Sums of squares for a spin-½ chain with XZ and X terms

Each site n ∈ ℤ has a spin ½, with Pauli matrices Xₙ, Yₙ, Zₙ, and

H = Σₙ [−XₙZₙ₊₁ + 0.5 Xₙ].

Bound the ground-state energy per site, e, by writing H as a constant plus squares.

Bounds are rounded outwards (lower ones down, upper ones up), but values after ≈ are rounded to the nearest. Gaps come from the printed numbers, unless stated otherwise.

Term by term, e ≥ −1.5. Anticommuting terms do better: (−X₁Z₂ + 0.5X₂)² = 1.25, so e ≥ −√1.25 ≥ −1.119.

A square A†A has a nonnegative mean, and a Pauli string's lies in [−1, 1]. Write ≃ for equality once summed over translates.
A = 10 + 3iX₁Y₂ − 7iX₂Y₃ − 12X₂Z₃ − 5X₃Z₄ has A†A = 327 + 168X₃ − 240X₂Z₃ − 100X₃Z₄ + 72X₁Z₂Z₃ − 70X₂Z₃Z₄ ≃ 327 + 168X₁ − 340X₁Z₂ + 2X₁Z₂Z₃.
The summand of H is then ≃ (1/340) A†A − 327/340 + (1/170) X₁ − (1/170) X₁Z₂Z₃, so e ≥ −327/340 − 1/170 − 1/170 = −331/340 ≈ −0.9735.

Matrix-product states of bond dimension χ give e ≤ −0.94709 (χ = 2) and −0.94744 (χ = 4 to 32). The best product state found has −0.88009, which puts the correlation energy at about 0.06735. Gaps to −0.94744 below are fractions of that.

A semidefinite program finds the best squares built from all strings, of limited length, in a window of sites, with leftover terms of H bounded by their size:

most factors | most sites spanned | window | strings | e ≥ | gap | time
1 | 1 | 4 | 13 | −1.095 | 219% | 0.01 s
1 | 1 | 12 | 37 | −1.093 | 216% | 0.03 s
2 | 2 | 4 | 40 | −0.9527 | 7.8% | 0.03 s
2 | 2 | 10 | 112 | −0.94824 | 1.2% | 0.3 s
2 | 3 | 6 | 100 | −0.94797 | 0.79% | 0.2 s
3 | 3 | 4 | 112 | −0.9527 | 7.8% | 0.1 s
3 | 3 | 6 | 208 | −0.94790 | 0.68% | 3 s
2 | 3 | 10 | 184 | −0.94757 | 0.19% | 4 s

So −0.94757 ≤ e ≤ −0.94744. The lower bound comes from the row (2, 3, 10), by a separate certificate that is not printed. The row (2, 3, 6) falls from −0.94797 to −0.94811 when the squares may not use Yₙ anywhere, −0.94810 without Xₙ, −0.94809 without Zₙ, −0.94805 without YₙZₙ₊₁, −0.94805 without XₙYₙ₊₁, −0.94804 without ZₙZₙ₊₁ and −0.94802 without XₙZₙ₊₁. Dropping the identity alone widens its unrounded gap by under 3%. Other strings, which it uses no more than these, were not tested.

uncertified mean | best row's optimum | trial state
XₙZₙ₊₁ | 0.585 | 0.585
Xₙ | −0.724 | −0.726
XₙZₙ₊₁Zₙ₊₂ | −0.216 | −0.217